Order of two Bloch levels at M in a tetragonal lattice with space group P4₂/mbc

A particle in the infinite continuum has H = −∇² + V, with

V = −2.5 C₁ − 4 C₂
C₁ = sin 2x sin y − sin x sin 2y
C₂ = sin 2x sin y cos z + sin x sin 2y cos z

The coordinates are the phases bᵢ·r of the cell's reciprocal basis, so ∇² = ∂x² + ∂y² + 0.75∂z², with energies in units of ħ²b₁²/2m. Reciprocal vectors G = (h, j, l) have integer entries, and |G|² = h² + j² + 0.75l².

At Bloch vector k = (1/2, 1/2, 0), sector A is even under (x, y, z) → (−x, −y, −z) and (x, y, −z), and odd under (−y + π, −x + π, z + π). Sector B is even under (−y + π, −x + π, −z + π) and (y + π, x + π, −z + π), and odd under (−y + π, −x + π, z + π). Bound their lowest levels, E_A and E_B, and Δ = E_B − E_A.

Bounds are rounded outwards (lower ones down, upper ones up), and each term in a sum's upper bound is rounded up. Percentages, and bounds on Δ for this V, come from the printed numbers.

Term by term V ≥ −(2.5×2 + 4×2) = −13, and subdividing the cell proves V ≥ v = −6.82.

Sector A has symmetrized waves of kinetic energy 0.5, 1.25, 2.5, …, of which eight are needed.

function | kinetic energy t | mean square
f₁ = cos(x/2 + y/2) | 0.5 | 1/2
f₂ = cos(3x/2 + y/2) − cos(x/2 + 3y/2) | 2.5 | 1
f₃ = cos(3x/2 + y/2) cos z + cos(x/2 + 3y/2) cos z | 3.25 | 1/2
f₄ = cos(3x/2 − 3y/2) cos z | 5.25 | 1/4
f₅ = cos(5x/2 − y/2) − cos(x/2 − 5y/2) | 6.5 | 1
f₆ = cos(5x/2 − y/2) cos z + cos(x/2 − 5y/2) cos z | 7.25 | 1/2
f₇ = cos(5x/2 + 3y/2) − cos(3x/2 + 5y/2) | 8.5 | 1
f₈ = cos(5x/2 + 3y/2) cos z + cos(3x/2 + 5y/2) cos z | 9.25 | 1/2

C₁f₁ = −(1/4) f₂ + (1/4) f₅ − (1/4) f₇
C₂f₁ = −(1/4) f₃ + (1/2) f₄ + (1/4) f₆ − (1/4) f₈
Vf₁ = 0.625 f₂ + f₃ − 2 f₄ − 0.625 f₅ − f₆ + 0.625 f₇ + f₈

So f₁ has energy θ = 0.5, and squared couplings (after normalization) w₂ = 0.625²×2 = 0.78125, w₃ = 1² = 1, w₄ = 2²/2 = 2, w₅ = 0.625²×2 = 0.78125, w₆ = 1² = 1, w₇ = 0.625²×2 = 0.78125 and w₈ = 1² = 1. W = V − v is nonnegative with mean 6.82 in f₁, so Cauchy–Schwarz gives W ≥ |Wf₁⟩⟨Wf₁|/⟨f₁, Wf₁⟩ (Aronszajn). This rank-one term lifts the lowest level of −∇² + v from −6.32 to at least E, for any E between that and the next level, −5.57, at which Σ w/(t + v − E) ≤ 6.82²/(E + 6.32) − 6.82. At E = −5.58 the left side is 0.78125/1.26 + 1/2.01 + 2/4.01 + 0.78125/5.26 + 1/6.01 + 0.78125/7.26 + 1/8.01 ≤ 0.621 + 0.498 + 0.499 + 0.149 + 0.167 + 0.108 + 0.125 = 2.167 and the right is at least 56.034, so E_A ≥ −5.58. V averages 0 in f₄, so f₁ + u f₄ has energy (0.5 − 2 u + 2.625 u²)/(1 + 0.5 u²), and u = 0.39 gives E_A ≤ 0.12.

Sector B starts at t = 1.25, 3.25, 3.25, …, of which eight are needed.

function | t | mean square
g₁ = cos(x/2 − y/2) sin z | 1.25 | 1/4
g₂ = cos(3x/2 − y/2) sin z − cos(x/2 − 3y/2) sin z | 3.25 | 1/2
g₃ = cos(3x/2 − y/2) sin 2z + cos(x/2 − 3y/2) sin 2z | 5.5 | 1/2
g₄ = cos(5x/2 + y/2) sin z − cos(x/2 + 5y/2) sin z | 7.25 | 1/2
g₅ = cos(3x/2 + 3y/2) sin 2z | 7.5 | 1/4
g₆ = cos(5x/2 − 3y/2) sin z − cos(3x/2 − 5y/2) sin z | 9.25 | 1/2
g₇ = cos(5x/2 + y/2) sin 2z + cos(x/2 + 5y/2) sin 2z | 9.5 | 1/2
g₈ = cos(5x/2 − 3y/2) sin 2z + cos(3x/2 − 5y/2) sin 2z | 11.5 | 1/2

C₁g₁ = (1/4) g₂ − (1/4) g₄ + (1/4) g₆
C₂g₁ = (1/8) g₃ − (1/4) g₅ − (1/8) g₇ + (1/8) g₈
Vg₁ = −0.625 g₂ − 0.5 g₃ + 0.625 g₄ + g₅ − 0.625 g₆ + 0.5 g₇ − 0.5 g₈

Here θ = 1.25, and w₂ = 0.625²×2 = 0.78125, w₃ = 0.5²×2 = 0.5, w₄ = 0.625²×2 = 0.78125, w₅ = 1² = 1, w₆ = 0.625²×2 = 0.78125, w₇ = 0.5²×2 = 0.5 and w₈ = 0.5²×2 = 0.5. Now W has mean 6.82, and E = −3.62 lies between −5.57 and −3.57. The sum is 0.78125/0.05 + 0.5/2.3 + 0.78125/4.05 + 1/4.3 + 0.78125/6.05 + 0.5/6.3 + 0.5/8.3 ≤ 15.625 + 0.218 + 0.193 + 0.233 + 0.130 + 0.080 + 0.061 = 16.540, against 6.82²/1.95 − 6.82 ≥ 17.032, so E_B ≥ −3.62. V averages 0 in g₂, so g₁ + u g₂ has energy (1.25 − 2.5 u + 6.5 u²)/(1 + 2 u²), and u = 0.27 gives E_B ≤ 0.92.

So far −3.74 ≤ Δ ≤ 6.5, which leaves the order open. Now let P project on a sector's n functions of least kinetic energy, listed above or not. Ritz's upper bound ignores the rest. Schur's lower bound keeps the couplings to them, but lowers V to −6.82 among them. Aronszajn's lowers W = V + 6.82 ≥ 0 to WP(PWP)⁻¹PW, and also bounds the second level, which Temple's inequality needs.

sector | n | Ritz (upper) | Schur | Aronszajn | Temple | (upper − best lower)/splitting | time
A | 1 | 0.50 | −5.58 | −5.58 | no bound | 459% | 5 ms
A | 4 | 0.01 | −3.95 | −3.69 | no bound | 280% | 4 ms
A | 9 | −0.51 | −2.27 | −1.81 | no bound | 98% | 6 ms
A | 23 | −0.97 | −1.24 | −1.19 | no bound | 17% | 7 ms
A | 51 | −1.086 | −1.125 | −1.121 | −3.409 | 2.6% | 12 ms
A | 113 | −1.1118 | −1.1135 | −1.1135 | −1.2729 | 0.13% | 35 ms
A | 249 | −1.113179 | −1.113191 | −1.113191 | −1.115255 | 0.00091% | 0.1 s
B | 1 | 1.25 | −3.76 | −3.62 | no bound | 368% | 5 ms
B | 3 | 0.82 | −3.41 | −3.33 | no bound | 314% | 5 ms
B | 7 | 0.73 | −1.02 | −0.73 | no bound | 110% | 5 ms
B | 17 | 0.30 | 0.12 | 0.13 | −1.06 | 13% | 6 ms
B | 38 | 0.223 | 0.205 | 0.206 | 0.008 | 1.3% | 9 ms
B | 87 | 0.21093 | 0.21018 | 0.21021 | 0.19466 | 0.054% | 23 ms
B | 194 | 0.2103387 | 0.2103310 | 0.2103312 | 0.2100489 | 0.00057% | 87 ms

Hence 1.3235102 ≤ Δ ≤ 1.3235297, and A is lower. Among all the levels at this k (uncertified), E_B is shared by bands 11 and 12.

First-order perturbation theory gives Δ = 0.75. Second order gives 0.5 − 0.78125/2 − 1/2.75 − 2/4.75 − 0.78125/6 − 1/6.75 − 0.78125/8 − 1/8.75 ≈ −1.1656 for A, which is provably too low, by about 4.0% of |Δ|. For B it gives 1.25 − 0.78125/2 − 0.5/4.25 − 0.78125/6 − 1/6.25 − 0.78125/8 − 0.5/8.25 − 0.5/10.25 ≈ 0.2445, which is provably too high, by about 2.6% of |Δ|.

By Hellmann–Feynman, ⟨C⟩ is a level's slope in that term's amplitude. Every term has mean 0 in f₁ and g₁. The means in the converged states are uncertified, and the last column is proved.

term | mean in state A | in state B | Δ without the term
C₁ | 0.44 | 0.53 | [1.43, 1.44]
C₂ | 0.48 | 0.18 | [0.749, 0.751]